Is there a gap in a qubit chain with the moves 0100 ↔ 1100 and 1000 ↔ 1111?

Each site of an infinite chain has the states |0⟩, |1⟩, and H = Σhᵢ, where hᵢ acts on 4 consecutive sites as P₁ + P₂ + P₃, with orthogonal projectors on
P₁: 3|0100⟩ − |1100⟩
P₂: 2|1000⟩ + 3|1111⟩
P₃: the span of |0110⟩, |1001⟩
Bound Δ, the infimum of the positive spectrum over all finite defects and domain walls between zero-energy states.

All bounds are rounded outwards (lower ones down, upper ones up). The percentage width comes from the printed bounds, as does the percentage after “at least”, which is rounded down.

Up to period 3, the repeating patterns on which no term acts are 0 and 01.

Upper bounds. H maps a finite defect in such patterns only to other shapes and positions of it, and any positive level among these is at least Δ. A search of hundreds of defects for low levels gave these examples:
- …000 1001 1010… and …000 11001 1010… form a closed class, which stays in place. On it 10H = [[29,−3], [−3,31]]. Here the lowest level is (30 − √10)/10 ≤ 2.684.
- …000 10 0101… and …000 110 0101… form a closed class, which stays in place. On it 10H = [[19,−3], [−3,21]]. Here the lowest level is (20 − √10)/10 ≤ 1.684.
- …000 1 1010… cannot move. On it H = 1.
- …0101 11 1010… reaches more than 1000 shapes. Keeping 3, 10, 40, 200, 1000 of them, always adding the narrowest neighbour (widths up to 5, 6, 7, 10, 12), and minimizing ⟨H²⟩/⟨H⟩, which ignores zero modes, gives Δ ≤ 0.446, 0.1454, 0.14507, 0.14503, 0.14503.

On 5 sites, h₁+h₂ splits the strings on which it acts into connected classes:
00100 01100: [[9,−3], [−3,11]]/10, characteristic polynomial 10x² − 20x + 9, eigenvalues (10 − √10)/10, (10 + √10)/10
00110 (and 4 more with this spectrum): 1
01000 01111 10001 11000 11111: [[157,60,0,−39,0], [60,90,0,0,0], [0,0,40,0,60], [−39,0,0,53,60], [0,0,60,60,180]]/130, characteristic polynomial x(10985x⁴ − 43940x³ + 57265x² − 26650x + 3798), eigenvalues 0, 0.264, 0.505, 1.49, 1.74
01001 11001: [[19,−3], [−3,11]]/10, eigenvalues 1, 2
10000 11110 (and 1 more with this spectrum): [[4,6], [6,9]]/13, eigenvalues 0, 1

On 7 sites, h₁+h₂+h₃+h₄ has these lowest classes:
0000100 0001100: [[9,−3], [−3,11]]/10, characteristic polynomial 10x² − 20x + 9, eigenvalues (10 − √10)/10, (10 + √10)/10
0000110 (and 15 more with this spectrum): 1
the 24 strings connected to 0001000: eigenvalues 0.00350, 0.115, 0.143, 0.287, …
the 11 strings connected to 0010000: eigenvalues 0.0709, 0.253, 0.389, 0.505, …
0010100 0011100 (and 3 more with this spectrum): [[9,−3], [−3,1]]/10, eigenvalues 0, 1
0100000 0110100 0111100 1000100 1001100 1100000 1110100 1111100: [[157,0,60,0,0,−39,0,0], [0,247,−39,0,0,0,0,0], [60,−39,103,0,0,0,0,0], [0,0,0,157,−39,0,0,60], [0,0,0,−39,273,0,0,0], [−39,0,0,0,0,53,0,60], [0,0,0,0,0,0,117,−39], [0,0,0,60,0,60,−39,193]]/130, eigenvalues 0.0952, 0.488, 0.770, 1, …
0100001 0111101 1000101 1100001 1111101: [[157,60,0,−39,0], [60,90,0,0,0], [0,0,40,0,60], [−39,0,0,53,60], [0,0,60,60,180]]/130, characteristic polynomial x(10985x⁴ − 43940x³ + 57265x² − 26650x + 3798), eigenvalues 0, 0.264, 0.505, 1.49, 1.74
1000001 1101001 1111001: [[40,0,60], [0,247,−39], [60,−39,233]]/130, characteristic polynomial 130x³ − 520x² + 551x − 80, eigenvalues 0.172, 1.63, 2.20

Lower bounds. Let εₘ be the least nonzero level of m consecutive terms with open ends. Terms more than 3 apart commute, so their products are ≥ 0, and ‖h‖ ≤ 1. Squaring the block and adding its translates, as Knabe did, then gives Δ ≥ (mεₘ − 3²)/(m − 3), which no length below makes positive. More flexibly, a semidefinite program makes Σᵢⱼhᵢhⱼ/(m − |i − j|) − γΣhᵢ/m + Y⊗1 − 1⊗Y ≥ 0 on the block, where Y acts on the excited states of m − 1 terms, within each class of strings that they connect. Over all translates Y cancels and only distant products are missing, so H² ≥ γH and Δ ≥ γ.
m | largest matrix | εₘ ≥ | in the class of | unknowns in Y | γ | seconds
4 | 24 | 0.00349 | 0001000 | 109 | fails (≈ −1.0) | 0.08
5 | 49 | 0.0298 | 00010000 | 483 | fails (≈ −0.10) | 0.2
6 | 99 | 0.0298 | 000100001 | 1962 | 0.0596 | 3
7 | 200 | 0.0298 | 0001000010 | 7954 | 0.14427 | 81
8 | 401 | 0.0298 | 00010000101 | – | not run | 0.2

What mattered at m = 6. Each version of that inequality is limited by a worst block state (uncertified), whose products at distance 0, 1, … add up to about the best γ, in units of its energy. With Y = 0 it has 30, 15, 1, 49, 5, ≈0% of its energy on successive terms, whereas Y forces equal shares.
version | % of its energy in the leading parts of h | products by distance | γ
Y = 0 | P₂: 95, P₃: 5, the rest: <1 | 1.000, 0.289, −0.632, −1.435, 0.003, ≈0 | none
no products beyond distance 3 | P₂: 78, P₃: 11, P₁: 11 | 1.000, −0.175, −0.608, −0.564 | none
full | P₂: 83, P₁: 9, P₃: 8 | 1.0000, −0.3328, −0.3824, −0.2998, 0.0417, 0.0330 | 0.0596

So 0.14427 ≤ Δ ≤ 0.14503, a width of 0.52% of the upper bound. The level ε₈ ≤ 0.0299, with 6, 50, 2, 27, 15, ≈0, ≈0, ≈0% of its energy on successive terms (averaged over its degenerate states), lies at least 79% below Δ: the ends put it inside the bulk gap.